The C4–C5 π bond order in 4-fluorophenol from energy bounds alone

4-Fluorophenol, C₆H₅FO, is the planar ring C(OH)–CH–CH–C(F)–CH–CH, numbered 1 to 6 in that order, with O7 on C1 and F8 on C4. The ring atoms lie on a circle in the yz plane, with z pointing from its centre to C1 and numbers increasing from +z towards +y, and outside bonds are radial (120° angles within substituents, O–H turned towards the next ring atom). It has C1–C2 = 1.41, C2–C3 = 1.40, C3–C4 = 1.39, C4–C5 = 1.39, C5–C6 = 1.40, C6–C1 = 1.40, C1–O7 = 1.35, C4–F8 = 1.34, O–H = 0.97 and C–H = 1.09 Å. Ĥ is the Coulomb Hamiltonian of 10 π electrons (48 more are frozen) in 8 orbitals: π₁² π₂² π₃² π₄² π₅² of Hartree–Fock (RHF) in cc-pVDZ, and the 3 virtual π combinations closest to the STO-3G space. Its rounded integrals define a finite-basis problem, not the continuum one. Energies are in mEh, with totals counted from E(RHF) = −404.436 Eh. The Fock levels are π₁ −687 (84% on F8), π₂ −594 (64% on O7), π₃ −483, π₄ −353, π₅ −312 (26% on C4), π₆ 220 (27% each on C2 and C5), π₇ 239 (34% on C1) and π₈ 453. Percentages are uncertified weights of orbitals on atoms and, below, of vectors in excitations i → a of the RHF determinant (only the largest are listed).

ψ is the lowest of 1176 ¹A′ states (in Cs), and A is the C4–C5 π bond order, ½(u†v + v†u) summed over spin, for their atomic p_x orbitals u and v. Operators are projected on these states. Atomic orbitals are the valence STO-3G functions, projected on the active orbitals and Löwdin-orthogonalized. Enclose ⟨A⟩ in ψ from the concavity of the lowest energy of Ĥ + λA, using a sharp floor under the second level and these trial states, found anew at each λ in fixed orbitals: configuration interaction truncated by excitation rank. Bounds are rounded outwards. Widths are taken from the printed bounds; other table entries, intermediate steps and diagnostics use unrounded values.

As exceptions, the worked example's bounds on ⟨A⟩, its δ, each λ* and ratios quoted in the text come from the printed numbers. The Ritz bound U is rounded up, and Temple's L down.

Shell by shell, RHF gives 2×0.0382 (π₁) + 2×0.0055 (π₂) + 2×0.1513 (π₃) + 2×0.0049 (π₄) + 2×0.1240 (π₅) ≈ 0.648. A's spectrum lies between A₋ = −1 and A₊ = 1. With ψ as a trial state, the lowest ¹A′ level of Ĥ + λ(A − 0.65) obeys E₀(λ) ≤ E₀(0) + λ(⟨A⟩ − 0.65). So ⟨A⟩ is enclosed by a Ritz bound U ≥ E₀(0) and Temple's L = E − σ²/(β − E) ≤ E₀(±λ), where E and σ are a trial state's mean energy and spread. β is the second level (at λ = 0, 47% π₅ → π₆) rounded down, and is proved by an untimed Cholesky factorization after lifting the lowest state. λ is in mEh.

CISDT (466 functions) has U = −64.0. At λ = 200, L = −95.45 − 77.488²/(114 + 95.45) ≈ −124.2, so ⟨A⟩ ≥ 0.65 + (−124.2 + 64.0)/200 ≈ 0.34. At λ = −200, L = −74.47 − 64.179²/(190 + 74.47) ≈ −90.1, so ⟨A⟩ ≤ 0.65 + (−64.0 + 90.1)/200 ≈ 0.79.
λ | E | σ | β | L | ⟨A⟩
−1000 | −257.7 | 81.9 | 13 | −282.5 | ≤ 0.87
−500 | −128.1 | 67.4 | 147 | −144.6 | ≤ 0.82
−200 | −74.5 | 64.2 | 190 | −90.1 | ≤ 0.79
−100 | −65.5 | 64.9 | 186 | −82.3 | ≤ 0.84
−50 | −63.7 | 65.8 | 179 | −81.6 | ≤ 1.01
0 | −64.1 | 67.2 | 170 | −83.4 | –
50 | −67.1 | 69.0 | 158 | −88.3 | ≥ 0.16
100 | −73.1 | 71.3 | 145 | −96.5 | ≥ 0.32
200 | −95.5 | 77.5 | 114 | −124.2 | ≥ 0.34
500 | −247.5 | 113 | −153 | −382.3 | ≥ 0.01
1000 | −888.6 | 204 | −768 | −1235.4 | ≥ −0.53

Summed over excited states, the uncertified curvature −E₀″(0) is χ = 2×0.264²/237 (47% π₅ → π₆) + 2×0.144²/374 (32% π₃ → π₆) + 2×0.130²/377 (18% π₃ → π₇) + 2×0.119²/783 (29% π₃ π₅ → π₆ π₇) + … ≈ 0.00107. If the uncertainty δ = U − L(0) = 19.4 and χ stayed constant, ±λ would give a width of 2δ/λ + χλ, which is least, 0.41, at λ* = √(38.8/0.00107) ≈ 190. Of the actual 0.45, rounding aside, about 50% comes from curvature, 43% from the errors of L and the rest from the error of U.

For each trial space, trying round λ in a range set by λ*, the excitation gap and A's spread, and with the width in units of 0.0357, the distance from RHF's 0.6480 to the uncertified true 0.6123:
trial | dimension | ms each | δ | λ* | best λ tried | lower | upper | width
RHF | 1 | <0.1 | 310 | 760 | 200, −500 | A₋ | A₊ | 56
CISD | 136 | 0.8 | 24 | 210 | ±200 | 0.28 | 0.82 | 15
CISDT | 466 | 7 | 19 | 190 | ±200 | 0.34 | 0.79 | 13
CISDTQ | 901 | 53 | 0.33 | 25 | ±20 | 0.583 | 0.639 | 1.6
CISDTQ5 | 1126 | 130 | 0.31 | 24 | ±20 | 0.584 | 0.638 | 1.5

From CISDT to CISDTQ5, δ shrinks 61-fold and the width 8.3-fold. The RHF value, 0.64795, is first excluded by CISDTQ, and CISDTQ5 proves that correlation in this space lowers ⟨A⟩ by 0.009 to 0.064. Of the uncertified shift, −0.0357, changes of occupation (chiefly π₄ −0.076, π₅ −0.073, π₆ +0.080, π₇ +0.076 and π₈ +0.032) supply −0.0313. The other −0.0044 is off-diagonal, A_pq times the density matrix, with its largest terms from π₃–π₅ (2×0.149×(−0.00743) ≈ −0.0022), π₁–π₃ (2×0.0930×(−0.00708) ≈ −0.0013) and π₁–π₅ (2×0.0707×(−0.00781) ≈ −0.0011).